Stability against breakup of an exciton on a neutral donor with hole mass 1 and electron mass 10 in a plane

Four point charges move in a continuous plane, with H = Σ pᵢ²/2mᵢ + Σᵢ<ⱼ qᵢqⱼ/rᵢⱼ and ħ = 1. Particles 1 to 4 have charges +1, −1, −1, +1 and masses ∞, 10, 10, 1. E is the bottom of the spectrum, with identical particles symmetric in space. Labels such as 12 name groups of particles. Is there a bound state, and by how much?

All bounds are rounded outwards (lower ones down, upper ones up), with T and the required −V rounded up. Percentages come from the printed numbers and, except the first trial function's, are rounded down.

By the HVZ theorem the continuum starts at the lowest breakup into two fragments. A trial energy proves binding only against lower bounds on those. A fragment with no attraction counts as 0, and a pair with attraction −g/r and ν = 1/mᵢ + 1/mⱼ has −2g²/ν. Triples are bounded below by a verified local energy (Barta) or by their pairs. Upper bounds come from Gaussians or from their own breakups. Rounded outwards:
12, 13: g = 1, ν = 0.1, energy −20
24, 34: g = 1, ν = 1.1, energy [−1.8182, −1.8181]
123: [−22.5604, −22.4024], at least 12% below its pair 12
124, 134: [−20.0317, −20.0000], not shown to be below its pair 12
234: [−2.2270, −2.2099], at least 21% below its pair 24

The breakups, up to symmetry, are:
fragments | their charges | energy
123 + 4 | −1, +1 | [−22.5604, −22.4024]
12 + 34 | 0, 0 | [−21.8182, −21.8181]
124 + 3 | +1, −1 | [−20.0317, −20.0000]
234 + 1 | −1, +1 | [−2.2270, −2.2099]
14 + 23 | +2, −2 | 0
The lowest is 123 + 4. If the lowest breakup has oppositely charged fragments, their 1/r tail binds them. So it's enough to get below the breakups whose fragments aren't oppositely charged, which lie at or above −21.8182 (12 + 34). The fragments 123 + 4 already do, so the system is bound whatever a trial function gives.

A first trial function is exp(−Σ aᵢⱼrᵢⱼ²), with a₁₂ = a₁₃ = 66, a₂₄ = a₃₄ = 0.66 and the rest zero. Its kinetic energy is Σaν ≈ (2 × 66 × 0.1 + 2 × 0.66 × 1.1) ≈ 14.65. Each ⟨1/r⟩ is √(2π/Ω), where Ω is the pair's resistance in a network of conductances aᵢⱼ: Ω₁₂ = Ω₁₃ = 0.01508, Ω₁₄ = 0.7652, Ω₂₃ = 0.03000, Ω₂₄ = Ω₃₄ = 0.7651. The potential energy is −2 × 20.41 + 2.866 + 14.47 − 2 × 2.866 ≈ −29.22. The total, about −14.57, is 35% short of −22.5604.

Sums of such Gaussians, symmetrized and with every aᵢⱼ locally optimized as a random search adds terms, under a growing cap on their widths, give in ball arithmetic the upper bounds U. Margins are relative, and rounded down.
Gaussians | U | margin below −22.5604 | below −22.4024 (no proof) | seconds
1 | −18.84 | −16.5% | −16.0% | 0.02
3 | −22.97 | 1.81% | 2.53% | 0.09
8 | −23.90 | 5.93% | 6.68% | 0.3
20 | −24.2099 | 7.31% | 8.06% | 1.1
60 | −24.2840 | 7.63% | 8.39% | 3.1
200 | −24.2892 | 7.66% | 8.42% | 12

U first passes −22.5604 with three Gaussians. The system is bound, by at least 1.72. A separate splitting of H into triples gives E ≥ −25.609, so the binding energy is at most 3.21.

In the last trial state (⟨1/r⟩ is rounded so as to raise the energy, and ⟨r⟩ is uncertified):
pairs | qᵢqⱼ | ⟨1/r⟩ | ⟨r⟩ | ⟨r⟩ of the pair alone
12, 13 | −1 | 28.391 | 0.0850 | 0.0500
14 | +1 | 3.4742 | 0.535 | –
23 | +1 | 11.904 | 0.138 | –
24, 34 | −1 | 3.5863 | 0.537 | 0.550
Its potential energy is thus V ≤ −48.576, and its kinetic energy is found to be T ≤ 112.71/m₂ + 112.71/m₃ + 1.7489/m₄. For other masses the same state, best dilated, gives E ≤ −V²/(4T). That proves binding if it's below each breakup whose fragments don't have opposite charges, since a 1/r tail binds any that do. For example:
change | T | E ≤ | those breakups ≥ | verdict
m₂ × 0.5 | 35.562 | −16.588 | −21.667 (13 + 24) | undecided
m₂ × 0.9 | 25.544 | −23.093 | −21.800 (13 + 24) | bound
m₂ × 1.1 | 23.267 | −25.353 | −23.819 (12 + 34) | bound
m₂ × 2 | 18.656 | −31.620 | −41.819 (12 + 34) | undecided
m₄ × 0.5 | 26.040 | −22.653 | −20.953 (12 + 34) | bound
m₄ × 0.9 | 24.486 | −24.091 | −21.652 (12 + 34) | bound
m₄ × 1.1 | 24.132 | −24.445 | −21.982 (12 + 34) | bound
m₄ × 2 | 23.417 | −25.191 | −23.334 (12 + 34) | bound
m₂ and m₃ × 0.5 | 46.833 | −12.595 | −11.667 (12 + 34) | bound
m₂ and m₃ × 0.9 | 26.796 | −22.014 | −19.800 (12 + 34) | bound
m₂ and m₃ × 1.1 | 22.242 | −26.522 | −23.834 (12 + 34) | bound
m₂ and m₃ × 2 | 13.020 | −45.307 | −41.905 (12 + 34) | bound
At the original masses it's enough that −V ≥ 46.820 > √(4 × 24.291 × 22.5604). The repulsions add up to at most 15.38 and can only raise thresholds, so they could all be 11% stronger.